A parabolic quantum dot with Rashba coupling in a magnetic field

An electron in the continuum plane has H = ½π² + 18r² + 1.5(σ_xπ_y − σ_yπ_x) − 0.25σ_z, with π = p + 1.75(−y, x) for a field B = 3.5, Pauli matrices σ and ħ = m = e = 1. Enclose E, the lowest level with J = L_z + σ_z/2 = −3/2.

Bounds, including intermediate ones, are rounded outwards (lower ones down, upper ones up). Relative gaps and percentages come from the printed numbers.

The Fock–Darwin frequencies are Ω = √(36 + 3.0625) = 6.25 and Ω ± B/2 = 8 and 4.5. With n₊ and n₋ circular quanta, L_z = n₊ − n₋ and the energy is 6.25 + 8n₊ + 4.5n₋ − 0.25σ_z. The coupling raises n₊ while turning ↑ to ↓, with the squared element (1.5·8)²(n₊ + 1)/6.25 = 23.04(n₊ + 1), and raises n₋ while turning ↓ to ↑, with 7.29(n₋ + 1). The sector is a chain with energies aᵢ and bonds bᵢ from i to i + 1:
i | n₊, n₋, spin | aᵢ | bᵢ²
0 | 0, 1, ↓ | 11 | 14.58
1 | 0, 2, ↑ | 15 | 23.04
2 | 1, 2, ↓ | 23.5 | 21.87
3 | 1, 3, ↑ | 27.5 | 46.08
4 | 2, 3, ↓ | 36 | 29.16
5 | 2, 4, ↑ | 40 | 69.12
6 | 3, 4, ↓ | 48.5 | 36.45
7 | 3, 5, ↑ | 52.5 | 92.16

Read as a gauge field, the coupling costs 2.25, and the diamagnetic inequality gives H ≥ 6 − 2.25 − 0.25 = 3.5. Completing a square on each mode instead leaves 6.25 − 0.25 − 2.88 for ↑ and 6.25 + 0.25 − 1.62 for ↓, so H ≥ 3.12.

Cutting the chain gives upper bounds. For lower bounds, Cauchy–Schwarz trades each bond b of the tail for shifts −w and −b²/w of its two sites. If the tail then stays above ε, there are at most as many levels below ε as negative pivots dᵢ = aᵢ − ε − bᵢ²/dᵢ₊₁.

Keep 3 sites, with w alternating between 1.3 and 1.9 from b₂ on. Site 3 becomes 27.5 − 1.9 − 21.87/1.3 ≥ 8.776, and site 4 becomes 36 − 1.3 − 46.08/1.9 ≥ 10.447. Every two sites these rise by 6.9 and 0.37. At ε = 8.182:
  d₂ = 15.318 − 1.3 ≈ 14.018
  d₁ = 6.818 − 23.04/14.018 ≈ 5.1744
  d₀ = 2.818 − 14.58/5.1744 ≈ 0.00028
With no negative pivots, E ≥ 8.182. The plain cut at ε = 8.230 has
  d₂ = 15.27
  d₁ = 6.77 − 23.04/15.27 ≈ 5.26116
  d₀ = 2.77 − 14.58/5.26116 ≈ −0.0013
With one negative pivot, E ≤ 8.230.

Keep 6 sites, with w alternating between 1.9 and 0.86 from b₅ on. Site 6 becomes 48.5 − 0.86 − 69.12/1.9 ≥ 11.261052, and site 7 becomes 52.5 − 1.9 − 36.45/0.86 ≥ 8.216279. Every two sites these rise by 0.37 and 4.0. At ε = 8.184440:
  d₅ = 31.81556 − 1.9 ≈ 29.91556
  d₄ = 27.81556 − 29.16/29.91556 ≈ 26.84081642
  d₃ = 19.31556 − 46.08/26.84081642 ≈ 17.598771685
  d₂ = 15.31556 − 21.87/17.598771685 ≈ 14.072859635
  d₁ = 6.81556 − 23.04/14.072859635 ≈ 5.178366096
  d₀ = 2.81556 − 14.58/5.178366096 ≈ 0.000000086
With no negative pivots, E ≥ 8.184440. The plain cut at ε = 8.184451 has
  d₅ = 31.815549
  d₄ = 27.815549 − 29.16/31.82 ≈ 26.899
  d₃ = 19.315549 − 46.08/26.899 ≈ 17.6025
  d₂ = 15.315549 − 21.87/17.6025 ≈ 14.07311
  d₁ = 6.815549 − 23.04/14.07311 ≈ 5.1783842
  d₀ = 2.815549 − 14.58/5.1783842 ≈ −0.0000011
With one negative pivot, E ≤ 8.184451.

In exact arithmetic, with gaps relative to the oscillator energy 6.25:
sites | first w | lower | upper | relative gap | seconds
1 | 2.9 | 8.0 | 11.1 | 0.50 | 0.04
2 | 1.9 | 8.08 | 8.69 | 0.098 | 0.04
3 | 1.3 | 8.182 | 8.230 | 0.0077 | 0.04
4 | 1.9 | 8.1839 | 8.1888 | 7.8e-4 | 0.04
5 | 0.98 | 8.18443 | 8.18461 | 2.9e-5 | 0.04
6 | 1.9 | 8.184440 | 8.184451 | 1.8e-6 | 0.05
8 | 1.9 | 8.1844409049 | 8.1844409143 | 1.5e-9 | 0.04

The eigenstate's weights on sites 0 to 5 are about 0.6204, 0.3374, 0.0392, 0.0028, 1.8e-4 and 5.7e-6 (uncertified). They give ⟨σ_z⟩ ≈ −0.320. Second-order perturbation theory from site 0 gives 11 − 14.58/4 ≈ 7.355, which is below the best lower bound by 13% of 6.25.

The lowest level at six values of J:
J | without the coupling | lower | upper
3/2 | 14 | 10.11152 | 10.11153
1/2 | 6 | 3.73866 | 3.73867
−1/2 | 6.5 | 4.70968 | 4.70969
−3/2 | 11 | 8.18444 | 8.18445
−5/2 | 15.5 | 11.87778 | 11.87779
−7/2 | 20 | 15.68955 | 15.68956
Of these, J = 1/2 is the lowest. Any other J has n₊ ≥ 2 or n₋ ≥ 4, so its quanta carry at least 16. Completing squares with a share 0.4 of that energy absorbs the coupling, and leaves at least 6.25 + 0.6·16 + min(−0.25 − 2.88/0.4, 0.25 − 1.62/0.4) ≥ 8.400, so J = 1/2 is the ground state.